Lower bounds from smaller clusters, for a negative biexciton with hole mass 1 and electron masses 3, 1 and 1 in a plane

Five point charges move in a continuous plane, with H = Σ pᵢ²/2mᵢ + Σᵢ<ⱼ qᵢqⱼ/rᵢⱼ and ħ = 1. Particles 1 to 5 have charges −1, +1, +1, −1, −1 and masses 3, 1, 1, 1, 1. E is the bottom of the spectrum, at zero total momentum, with identical particles symmetric in space. Labels such as 12 name groups of particles. Bound E by splitting H.

Bounds are rounded outwards (lower ones down, upper ones up), with each ν in the sums over pairs rounded down. Gaps, and percentages of them, come from the printed numbers.

If H is split into pieces, E is at least the sum of their ground energies. An attraction −g/r with kinetic energy νk²/2, where the momentum k is conjugate to the separation, has the ground energy −2g²/ν. An isolated pair has ν = 1/mᵢ + 1/mⱼ:
attracting pairs | g | ν | energy alone
12, 13 | 1 | 4/3 | −1.5
24, 25, 34, 35 | 1 | 2 | −1

Drop the repulsions (14, 15, 23, 45) and divide each particle's kinetic energy equally among its attractions. Rounded down, the pairs get ν₁₂ = ν₁₃ = 0.5; ν₂₄ = ν₂₅ = ν₃₄ = ν₃₅ = 5/6, so E ≥ −2[2 × 1/0.5 + 4 × 1/(5/6)] = −17.6000. Better, particle 1 gives 0.5 to 12 and 0.5 to 13; 2 gives 0.56 to 12, 0.22 to 24 and 0.22 to 25; 3 gives 0.56 to 13, 0.22 to 34 and 0.22 to 35; 4 gives 0.5 to 24 and 0.5 to 34; 5 gives 0.5 to 25 and 0.5 to 35. Then ν₁₂ = ν₁₃ = 0.7266; ν₂₄ = ν₂₅ = ν₃₄ = ν₃₅ = 0.72, and E ≥ −2[2 × 1/0.7266 + 4 × 1/0.72] ≥ −16.6163.

At zero total momentum p₁ can be eliminated, and any combination Σcₙpₙ with cⱼ − cᵢ = 1 (and c₁ = 0) is conjugate to the separation of i and j. A semidefinite program picks
k₁₂ = p₂ + 0.27p₃ + 0.44p₄ + 0.44p₅, ν₁₂ = 0.932
k₁₃ = 0.27p₂ + p₃ + 0.44p₄ + 0.44p₅, ν₁₃ = 0.932
k₂₄ = −0.36p₂ + 0.1p₃ + 0.64p₄ − 0.01p₅, ν₂₄ = 1.171
k₂₅ = −0.36p₂ + 0.1p₃ − 0.01p₄ + 0.64p₅, ν₂₅ = 1.171
k₃₄ = 0.1p₂ − 0.36p₃ + 0.64p₄ − 0.01p₅, ν₃₄ = 1.171
k₃₅ = 0.1p₂ − 0.36p₃ − 0.01p₄ + 0.64p₅, ν₃₅ = 1.171
To three decimals, Σνk² is 1.327p₂² + 1.327p₃² + 1.32p₄² + 1.32p₅² + 0.669p₂·p₃ + 0.658p₂·p₄ + 0.658p₂·p₅ + 0.658p₃·p₄ + 0.658p₃·p₅ + 0.662p₄·p₅, and twice the kinetic energy is 1.333p₂² + 1.333p₃² + 1.333p₄² + 1.333p₅² + 0.667p₂·p₃ + 0.667p₂·p₄ + 0.667p₂·p₅ + 0.667p₃·p₄ + 0.667p₃·p₅ + 0.667p₄·p₅. Unrounded, the latter minus the former is positive semidefinite. So E ≥ −2[2 × 1/0.932 + 4 × 1/1.171] ≥ −11.1237.

A triple can also keep part of a repulsion. Each takes a positive part of the kinetic form, which fixes its three ν (rounded here, with their shares of the isolated values; the rest of each is spent in triples that lack that pair). Its energy is at least inf (hφ)/φ for its Hamiltonian h and any φ > 0 (Barta). Here log φ is a polynomial of 255 terms in compactified distances, and Bernstein expansions verify the infimum. With optimized shares:
123: potential −0.37/r₁₂ − 0.37/r₁₃ + 0.5/r₂₃, with ν₁₂ = 0.4139 (31%), ν₁₃ = 0.4139 (31%), ν₂₃ = 0.0879 (4.4%). Its pair 12 alone would have −0.6615, and the triple is above −0.66897.
124 (and likewise 125, 134, 135): potential −0.315/r₁₂ − 0.44/r₂₄ + 0.5/r₁₄, with ν₁₂ = 0.3847 (29%), ν₂₄ = 0.7035 (35%), ν₁₄ = 0.1048 (7.9%). Its pair 24 alone would have −0.5504, and the triple is above −0.55721.
245 (and likewise 345): potential −0.37/r₂₄ − 0.37/r₂₅ + 0.5/r₄₅, with ν₂₄ = 0.5615 (28%), ν₂₅ = 0.5615 (28%), ν₄₅ = 0.1193 (6.0%). Its pair 24 alone would have −0.4876, and the triple is above −0.49396.
234 (and likewise 235): potential −0.19/r₂₄ − 0.19/r₃₄ + 0.25/r₂₃, with ν₂₄ = 0.3469 (17%), ν₃₄ = 0.3469 (17%), ν₂₃ = 0.0107 (0.54%). Its pair 24 alone would have −0.2081, and the triple is above −0.22663.
So E ≥ −0.66897 − 4 × 0.55721 − 2 × 0.49396 − 2 × 0.22663 ≥ −4.3390.

From above, 300 correlated Gaussians give E ≤ −2.9586, in ball arithmetic. Relative to that energy:
pieces | E ≥ | gap | seconds
pairs, equal shares | −17.6000 | 495% | –
pairs, tuned shares | −16.6163 | 462% | –
pairs, mixed momenta | −11.1237 | 276% | 0.03
triples | −4.3390 | 47% | 150
Thus −4.3390 ≤ E ≤ −2.9586, from the row for triples. Triples close 83% of the gap that pairs leave.

The rest is uncertified. The triples' own trial energies add up to −4.2891, so up to about 3.6% of their gap comes from bounding them, and the rest from the splitting. With the repulsions dropped, the best triples would give about −10.6. In the Gaussian state the repulsion is 1.80 (14, 15), 1.11 (23) and 0.681 (45), or 44% of the pairs' gap of 8.1651. Each triple's mean in that state exceeds its bound. The last column is the loss, relative to |E|, of the best splitting without that triple and its copies.
triple | mean | excess, over all copies | loss without it
123 | −0.52821 | 0.14076 | 12%
124 (×4) | −0.40934 | 0.59148 | 78%
245 (×2) | −0.31438 | 0.35916 | 23%
234 (×2) | −0.08216 | 0.28894 | 13%

The relaxations' optimal ⟨1/r⟩, beside the Gaussian state's:
pairs | coupling | pairs' optimum | triples' optimum | Gaussians
12, 13 | −1 | 4.29 | 2.2 | 2.15
14, 15 | +1 | dropped | 0.64 | 0.900
23 | +1 | dropped | 0.67 | 1.11
24, 25, 34, 35 | −1 | 3.42 | 1.6 | 1.30
45 | +1 | dropped | 0.45 | 0.681